Moment bounds for ions of spin 1 and 3/2 joined by a ligand at 90°

The cluster has seven orbitals and nine electrons, with model parameters in eV:
- ion A: orbitals d₁ and d₂ at ε = −10; U = 8, J = 1
- ligand L: orbitals x and y at ε = −6; U = 3, J = 0.6
- ion B: orbitals d₁, d₂ and d₃ at ε = −16; U = 8, J = 1
Each atom has Σ εᵢnᵢ + U Σ nᵢ↑nᵢ↓, plus Kanamori's (U − 5J/2)nᵢnⱼ − 2J Sᵢ·Sⱼ + J(c†ᵢ↑c†ᵢ↓cⱼ↓cⱼ↑ + h.c.) for each pair of its orbitals. The hopping −t Σσ (c†ᵢσ cⱼσ + h.c.) has t = 0.85 for A(d₁)–L(x), A(d₁)–L(y) and B(d₁)–L(y); t = −0.85 for B(d₁)–L(x); t = −0.1 for A(d₁)–B(d₁).

E(S) is this finite model's lowest energy with total spin S, measured from −60 eV, the rounded minimum without hopping. Do high-degree operators on single atoms or bilinears between atoms give the better lower bound?

Bounds are rounded outwards (lower ones down, upper ones up). Gaps and percentages come from the printed numbers, and those marked ≤ are rounded up.

Writing n(s) for n electrons with spin s, the interacting atoms have these lowest energies at and near their fillings:
- A: 1(1/2) at −10; 2(0) at −13; 2(1) at −15; 3(1/2) at −11
- L: 2(0) at −9.6; 2(1) at −10.8; 3(1/2) at −12; 4(0) at −12
- B: 2(0) at −25; 2(1) at −27; 3(1/2) at −30; 3(3/2) at −33; 4(0) at −27; 4(1) at −29

Without hopping, a lowest state has 2(1) on A, 4(0) on L and 3(3/2) on B, at −15 − 12 − 33. With it, numerical eigenvectors give E(1/2) ≤ −0.66171, E(3/2) ≤ −0.66175 and E(5/2) ≤ −0.66183. For certified lower bounds we minimize ⟨H⟩ over symmetric moments that make ⟨X†Y⟩ positive semidefinite for X and Y in one list for the whole cluster, in a state annihilated by Σnᵢ − 9, by the total Sᶻ − S and S⁺, and by operators that lead to an impossible sector. The list always has 1, c, c† and the bilinears within each atom.

One route adds the bilinears between atoms, which gives the D, Q and G conditions. The other makes each interacting atom's density matrix positive, and adds the spin-½ parts of its cubic operators c†cc and quintic ones c†c†ccc, with adjoints, in which just one orbital, a hopping one, appears an odd number of times. For example, with A's orbitals numbered in order, the commutator of c₁↑ with that atom's energy is −10c₁↑ + 8n₁↓c₁↑ + 5n₂↑c₁↑ + 6n₂↓c₁↑ − S⁻₂c₁↓ + c†₁↓c₂↓c₂↑. Spin dressing adds Sᶻc↑ + S⁻c↓, with an ion's spin and another atom's hopping electron.

constraints | moments for each S | seconds | E(1/2) ≥ | E(3/2) ≥ | E(5/2) ≥ | gap/|E(3/2)|
atomic density matrices | 211, 211, 211 | 0.7 | −0.884 | −0.799 | −0.6672 | 21%
those + cubic | 451, 451, 451 | 1.8 | −0.7024 | −0.6909 | −0.66184 | 4.4%
those + cubic + quintic | 1335, 1335, 1335 | 23 | −0.6978 | −0.6885 | −0.66184 | 4.0%
DQG | 359, 359, 359 | 1 | −0.66213 | −0.66181 | −0.66184 | ≤0.01%
DQG + atomic density matrices | 409, 409, 409 | 2.3 | −0.66210 | −0.66181 | −0.66184 | ≤0.01%
both routes | 1453, 1453, 1453 | 27 | −0.66206 | −0.66178 | −0.66184 | ≤0.01%
both + spin dressing | 1807, 1807, 1807 | 49 | −0.66185 | −0.66178 | −0.66184 | ≤0.01%

For the quartet, which hopping takes down to −0.662 eV, DQG ends within 0.06 meV, while the atomic route leaves 26.75 meV. These are some uncertified optimal moments for S = 3/2, each rounded on its own, where a hop is Σσ (c†c + h.c.).

mean of | first row | with cubic | DQG | last row | trial state, symmetrized
electrons in A(d₁) | 1.000 | 1.041 | 1.069 | 1.069 | 1.069
electrons in A(d₂) | 1.130 | 1.046 | 1.000 | 1.000 | 1.000
electrons in L(x) | 1.945 | 1.925 | 1.932 | 1.932 | 1.932
electrons in L(y) | 1.879 | 1.921 | 1.930 | 1.930 | 1.930
electrons in B(d₁) | 1.000 | 1.060 | 1.069 | 1.069 | 1.069
electrons in B(d₂) | 1.023 | 1.004 | 1.000 | 1.000 | 1.000
spin squared on A | 1.837 | 1.890 | 1.914 | 1.914 | 1.914
spin squared on B | 3.666 | 3.631 | 3.629 | 3.629 | 3.629
hop A(d₁)–L(x) | 0.260 | 0.373 | 0.352 | 0.352 | 0.352
hop A(d₁)–L(y) | 0.587 | 0.406 | 0.364 | 0.364 | 0.364
hop A(d₁)–B(d₁) | −0.807 | −0.108 | −0.039 | −0.039 | −0.039
hop L(x)–B(d₁) | −0.253 | −0.358 | −0.352 | −0.352 | −0.352
spin product of A and B | −0.916 | −0.924 | −0.944 | −0.944 | −0.944

Scaling every hopping changes the comparison as follows, leaving out S = 5/2 (within 1 meV throughout).

S | factor | E(S) ≤ | with cubic | gap | DQG | gap
1/2 | 0.25 | −0.045032 | −0.04541 | 0.84% | −0.045057 | ≤0.06%
1/2 | 0.5 | −0.17672 | −0.1803 | 2.0% | −0.17680 | 0.045%
1/2 | 2 | −2.2131 | −2.523 | 14% | −2.2176 | 0.20%
1/2 | 4 | −7.8615 | −8.300 | 5.6% | −7.9409 | 1.0%
3/2 | 0.25 | −0.044972 | −0.04535 | 0.84% | −0.044974 | ≤0.01%
3/2 | 0.5 | −0.17655 | −0.1797 | 1.8% | −0.17657 | ≤0.02%
3/2 | 2 | −2.21638 | −2.430 | 9.6% | −2.21683 | 0.020%
3/2 | 4 | −7.4948 | −7.759 | 3.5% | −7.4977 | 0.039%